Gap of an XYZ ferromagnet at its factorizing field on the stack of kagome layers

Spins ½ sit on the stack of kagome layers (each site has 4 in-plane bonds and 2 interlayer bonds). H sums a term h over the bonds: P + (3/2)Q on in-plane bonds and 2P + 2Q on interlayer bonds, where P projects on |↑↑⟩ − 2|↓↓⟩ and Q on the singlet. Bound the least nonzero level Δ in the limit of large tori.

All bounds are rounded outwards (lower ones down, upper ones up). The percentage width comes from the printed bounds.

In Pauli matrices, h = 5/8 − (23/40)XX′ − (7/40)YY′ − (1/8)ZZ′ − (3/20)(Z + Z′) on in-plane bonds and h = 1 − (9/10)XX′ − (1/10)YY′ − (3/10)(Z + Z′) on interlayer bonds. The two uniform products of |↑⟩ ± (√2/2)|↓⟩ have zero energy, and overlap by 1/3 per site.

Upper bounds. Call one ground state's spin 0 and the orthogonal spin 1. Then h on in-plane bonds gives 01 the energy 23/20 and 11 the energy 1/5, with amplitude −7/20 for 01 ↔ 10 and −√2/5 for 01 ↔ 11; h on interlayer bonds gives 01 the energy 9/5 and 11 the energy 2/5, with amplitude −1/5 for 01 ↔ 10 and −2√2/5 for 01 ↔ 11. Waves of a few flips become orthogonal to both ground states on large tori. One flip spread evenly over all sites costs 4 × 4/5 + 2 × 8/5 = 32/5. The normalized uniform waves of one flip, two on in-plane bonds and two on interlayer bonds have the matrix [[32/5,−4/5,−4√2/5], [−4/5,68/5,0], [−4√2/5,0,66/5]], whose lowest level gives Δ ≤ 6.14. Bloch waves of all configurations within 1, 2, 3 moves of one flip (12, 80, 611 per cell, 0.3 s) give 6.14, 6.12, 6.11, and 95.5% of the best one's weight is on single flips. Allowing up to 4 moves gains nothing in the first 3 digits.

Lower bounds come from H² ≥ γH. In H², products of disjoint bonds are ≥ 0, and adjacent ones obey {h,h′} ≥ −c(h + h′), with c set by the worse parity sector of three spins:
in-plane then in-plane, on ↓↑↑, ↑↓↑, ↑↑↓, ↓↓↓: h + h′ = [[19,−15,0,−8], [−15,30,−15,0], [0,−15,19,−8], [−8,0,−8,32]]/20, {h,h′} = [[120,−285,289,−248], [−285,450,−285,240], [289,−285,120,−248], [−248,240,−248,512]]/400, c = 169/380
in-plane then interlayer, on ↓↑↑, ↑↓↑, ↑↑↓, ↓↓↓: h + h′ = [[23,−15,0,−16], [−15,35,−20,0], [0,−20,24,−8], [−16,0,−8,48]]/20, {h,h′} = [[60,−105,107,−124], [−105,150,−95,100], [107,−95,40,−104], [−124,100,−104,256]]/100, c = 0.5070 ≤ 0.507
interlayer then interlayer, on ↑↑↑, ↓↓↑, ↓↑↓, ↑↓↓: h + h′ = [[4,−4,0,−4], [−4,13,−5,0], [0,−5,10,−5], [−4,0,−5,13]]/5, {h,h′} = [[8,−28,40,−28], [−28,80,−65,41], [40,−65,50,−65], [−28,41,−65,80]]/25, c = 3/5
Also h ≤ h² ≤ (3/2)h on in-plane bonds and h² = 2h on interlayer bonds. So the weakest bonds, the in-plane ones, are left with γ = 1 − 6 × 169/380 − 4 × 0.507 ≈ −3.7, which proves nothing.

Knabe's argument squares the star of bonds at each site, which counts each adjacent pair once and each h² twice. The star of 6 has gap ≥ 1.036. Then the weakest bonds, the interlayer ones, are left with γ = 1.036 + 1.036 − 2, and Δ ≥ 0.072.
The triangles of bonds have gap 7/5. Square each instead, correct the count of h², and pay c for the adjacent pairs left over. Then the weakest bonds, the interlayer ones, are left with γ = 2 − 8 × 0.507 − 2 × 3/5 ≈ −3.3, which proves nothing.

A semidefinite program instead splits H² − γH, sharing out its nearby products and each P and Q among clusters so that every cluster's operator is ≥ 0:
clusters added | shapes so far | unknown weights | Δ ≥ | seconds
three connected sites | 4 | 10 | fails (≈ −2.2) | 0.03
a site with its neighbours and all their mutual bonds | 5 | 24 | 1.36 | 0.2
loops of 3, 4 and 6 sites | 7 | 36 | 2.46 | 0.2
all connected sets of 4 | 19 | 122 | 2.47 | 0.3
all connected sets of 5 | 64 | 701 | 3.77 | 2
two loops with a common bond, up to 7 sites | 68 | 765 | 4.92 | 3
Without the products of disjoint bonds, the last row would give 1.32.

So 4.92 ≤ Δ ≤ 6.11, a width of 19% of the upper bound.